Metropolis dynamics of a binary source with two bits of memory

A doubly infinite stationary sequence of bits continues with a 1 after 00, 01, 10 and 11 with probabilities 1/4, 3/4, 1/3 and 1/3. Each site flips at the rate min(1, new probability/old probability). Bound the generator's gap Δ in equilibrium.

All bounds are rounded outwards (lower ones down, upper ones up), and the certificate's g − Σa is rounded down. The percentage width comes from the printed bounds, as does the percentage after “at least”, which is rounded down.

Minus the generator is H = Σhᵢ, where hᵢ flips site i (the dot), and is a projector times the sum g of its two rates:
context | 0 → 1 | 1 → 0 | g
00·00 | 8/81 | 1 | 89/81
00·01 10·00 | 4/27 | 1 | 31/27
00·10 01·00 | 1 | 3/8 | 11/8
00·11 11·00 | 4/9 | 1 | 13/9
01·01 10·10 | 1 | 1/4 | 5/4
01·10 | 1 | 1/8 | 9/8
01·11 11·10 | 1 | 3/4 | 7/4
10·01 11·11 | 2/9 | 1 | 11/9
10·11 11·01 | 2/3 | 1 | 5/3

Path coupling gives Δ ≥ κ if a one-site difference between two copies always heals faster, by κ, than it spreads. It spreads to a neighbour at the difference of that neighbour's two flip rates. The worst contexts, one for each net rate:
context | healing rate | spreading rates at offsets −2,−1,1,2 | net
1000·0011 | 89/81 | 2/27, 73/81, 23/27, 2/9 | −77/81
0011·1100 | 11/9 | 5/8, 1/2, 1/2, 5/8 | −37/36
1100·0011 | 89/81 | 2/9, 23/27, 23/27, 2/9 | −85/81
0011·1101 | 11/9 | 5/8, 1/2, 1/2, 3/4 | −83/72
1011·1101 | 11/9 | 3/4, 1/2, 1/2, 3/4 | −23/18
So it fails.

On 2 free sites (in parentheses) between fixed ones, the slowest blocks of H are
00(00,01,10,11)00: [[128,−64,−64,0], [−648,1296,0,−648], [−648,0,1296,−648], [0,−243,−243,486]]/648, characteristic polynomial x(x − 2)(324x² − 955x + 355), eigenvalues 0, 0.436, 2, 2.51
00(00,01,10,11)01 (and 1 more with this spectrum): [[160,−96,−64,0], [−648,1296,0,−648], [−648,0,1296,−648], [0,−243,−162,405]]/648, characteristic polynomial x(x − 2)(648x² − 1861x + 665), eigenvalues 0, 0.418, 2, 2.45
01(00,01,10,11)11 (and 1 more with this spectrum): [[60,−24,−36,0], [−36,72,0,−36], [−9,0,17,−8], [0,−27,−36,63]]/36, characteristic polynomial x(432x³ − 2544x² + 4501x − 2419), eigenvalues 0, 1.05, 1.71, 3.14
10(00,01,10,11)01: [[32,−16,−16,0], [−108,216,0,−108], [−108,0,216,−108], [0,−27,−27,54]]/108, characteristic polynomial x(x − 2)(54x² − 151x + 51), eigenvalues 0, 0.393, 2, 2.40

On 3 free sites, the slowest blocks of H are
00(000,001,010,011,100,101,110,111)00: [[192,−64,−64,0,−64,0,0,0], [−648,1392,0,−648,0,−96,0,0], [−648,0,1944,−648,0,0,−648,0], [0,−243,−243,774,0,0,0,−288], [−648,0,0,0,1392,−96,−648,0], [0,−648,0,0,−648,1944,0,−648], [0,0,−243,0,−243,0,774,−288], [0,0,0,−648,0,−81,−648,1377]]/648, eigenvalues 0, 0.407, 0.895, 2.08, 2.35, …
00(000,001,010,011,100,101,110,111)01 (and 1 more with this spectrum): [[224,−96,−64,0,−64,0,0,0], [−648,1392,0,−648,0,−96,0,0], [−648,0,1944,−648,0,0,−648,0], [0,−243,−162,693,0,0,0,−288], [−648,0,0,0,1440,−144,−648,0], [0,−648,0,0,−648,1944,0,−648], [0,0,−243,0,−243,0,918,−432], [0,0,0,−648,0,−81,−648,1377]]/648, eigenvalues 0, 0.411, 0.931, 2.08, 2.42, …

A short certificate, checked exactly, is M = 0.5{h₁,h₂} + 0.5{h₂,h₃} + {h₁,h₃} + ΣᵢΣ_P aᵢ(P) g(P) Pᵢ ≥ 0, where h = Σg(P) P, with one projector P for each context:
context | g | a₁, a₂, a₃ | g − Σa
00·00 | 89/81 | −0.23, 1.2, −0.23 | 0.358
00·01 | 31/27 | −0.25, 1, 0.04 | 0.358
00·10 | 11/8 | 0.9, 0.15, −0.03 | 0.355
00·11 | 13/9 | 0.7, 0.5, −0.11 | 0.354
01·00 | 11/8 | −0.05, 0.15, 0.92 | 0.355
01·01 | 5/4 | −0.05, 0.1, 0.85 | 0.35
01·10 | 9/8 | 1, −1.2, 0.97 | 0.355
01·11 | 7/4 | 0.63, −0.4, 1.17 | 0.35
10·00 | 31/27 | 0.05, 1, −0.26 | 0.358
10·01 | 11/9 | 0.2, 0.45, 0.22 | 0.352
10·10 | 5/4 | 0.8, 0.1, 0 | 0.35
10·11 | 5/3 | 1.05, 0.05, 0.21 | 0.356
11·00 | 13/9 | −0.1, 0.5, 0.69 | 0.354
11·01 | 5/3 | 0.2, 0.05, 1.06 | 0.356
11·10 | 7/4 | 1.2, −0.4, 0.6 | 0.35
11·11 | 11/9 | 0.2, 0.4, 0.27 | 0.352
The anticommutators have total weight 1 at each distance up to 2, as in H², and farther terms commute and have products ≥ 0. So the translates of M add up to at most H² − 0.35H, and Δ ≥ 0.35.

The transfer matrix on 00, 01, 10, 11 is [[9,3,0,0], [0,0,3,9], [8,4,0,0], [0,0,8,4]]/12. From (x − 1)(144x³ − 12x² + 12x − 5) = 0 its top eigenvalue is 1, with left vector (64, 24, 24, 27) and right (1, 1, 1, 1). So P(000) = 48/139, P(001) = 16/139, P(010) = 6/139, P(011) = 18/139, P(100) = 16/139, P(101) = 8/139, P(110) = 18/139, P(111) = 9/139.

Upper bounds. A test function Σₓe^(ikx)uₓ gives Δ ≤ f/S, its Dirichlet form over its variance, per site. Below, [w] is 1 where the string w occurs and 0 elsewhere. For u = [000] at k = 0, f sums probability × rate × |change|² over one direction of each move that contributes: 00(1→0)00 8/417 × 1 × 9; 00(1→0)01 4/417 × 1 × 4; 00(1→0)10 8/139 × 3/8 × 1; 00(1→0)11 4/139 × 1 × 1; 10(1→0)00 4/417 × 1 × 4; 10(1→0)01 2/417 × 1 × 1; 01(1→0)00 8/139 × 3/8 × 1; 11(1→0)00 4/139 × 1 × 1. S is the Fourier sum of the covariances at all distances, and both come from unrounded values. The best few distinct bounds from each length of string, with k the best multiple of π/2 or π/3 for each u:
u | mean | covariance at distance 0, 1, … | k | S | f | Δ ≤
[0] | 88/139 | 0.232, 0.0596, −238/19321 | 0 | 0.337 | 61/278 | 0.652
[00] | 64/139 | 0.248, 0.133, 908/19321 | 0 | 0.617 | 44/139 | 0.514
[11] | 27/139 | 0.157, 522/19321, −312/19321 | π/2 | 0.194 | 29/139 | 1.08
[000] | 48/139 | 0.226, 0.140, 0.0750 | 0 | 0.713 | 148/417 | 0.498
[011] | 18/139 | 0.113, −324/19321, −324/19321 | 0 | 0.0561 | 19/278 | 1.22
[0000] | 36/139 | 0.192, 0.127, 0.0786, 0.0422 | 0 | 0.720 | 317/834 | 0.528
Optimizing u on 3, 4, 5, 7, 9 sites (4, 8, 16, 64, 256 parameters, 0.3 s) gives Δ ≤ 0.464, 0.4543, 0.4524, 0.4519, 0.4519 at k = 0.

Lower bounds. Let εₘ be the least nonzero level of m consecutive terms with the worst fixed boundary. Terms more than 2 apart commute, so their products are ≥ 0, and ‖h‖ ≤ 7/4. Squaring the block and adding its translates, as Knabe did, then gives Δ ≥ (mεₘ − 2² × 7/4)/(m − 2), which no length below makes positive. More flexibly, a semidefinite program makes Σᵢⱼhᵢhⱼ/(m − |i − j|) − γΣhᵢ/m + Y⊗1 − 1⊗Y ≥ 0 on the block, where Y acts on the excited states of m − 1 terms, within each class of strings that they connect. Over all translates Y cancels and only distant products are missing, so H² ≥ γH and Δ ≥ γ.
m | largest matrix | εₘ ≥ | that boundary | unknowns in Y | γ | seconds
3 | 8 | 0.4072 | 00…00 | 96 | 0.420 | 0.05
4 | 16 | 0.4214 | 00…00 | 448 | 0.4439 | 0.1
5 | 32 | 0.4292 | 00…00 | 1920 | 0.4501 | 2
6 | 64 | 0.4317 | 00…00 | – | not run | 0.03
7 | 128 | 0.4346 | 00…00 | – | not run | 0.09
8 | 256 | 0.4371 | 00…00 | – | not run | 0.4

What mattered at m = 5. Each version of that inequality is limited by a worst block state (uncertified), whose products at distance 0, 1, … add up to about the best γ, in units of its energy. With Y = 0 it has 17, 28, 10, 28, 17% of its energy on successive terms (averaged over degenerate states), whereas Y forces equal shares.
version | % of its energy in the leading contexts | products by distance | γ
Y = 0 | 00·00: 15, 00·01: 15, 10·00: 15, 00·10: 11, the rest: 44 | 1.267, −0.913, −0.096, 0.007, 0.001 | 0.265
no products beyond distance 2 | 00·00: 48, 00·10: 13, 01·00: 13, 00·01: 6, the rest: 20 | 1.215, −0.916, 0.125 | 0.423
full | 00·00: 43, 00·10: 13, 01·00: 13, 00·01: 8, the rest: 23 | 1.224, −0.907, 0.116, 0.015, 0.004 | 0.4501

So 0.4501 ≤ Δ ≤ 0.4519, a width of 0.40% of the upper bound. The level ε₈ ≤ 0.4372, with 8, 16, 14, 12, 12, 14, 16, 8% of its energy on successive terms, lies at least 2.8% below Δ: the ends put it inside the bulk gap.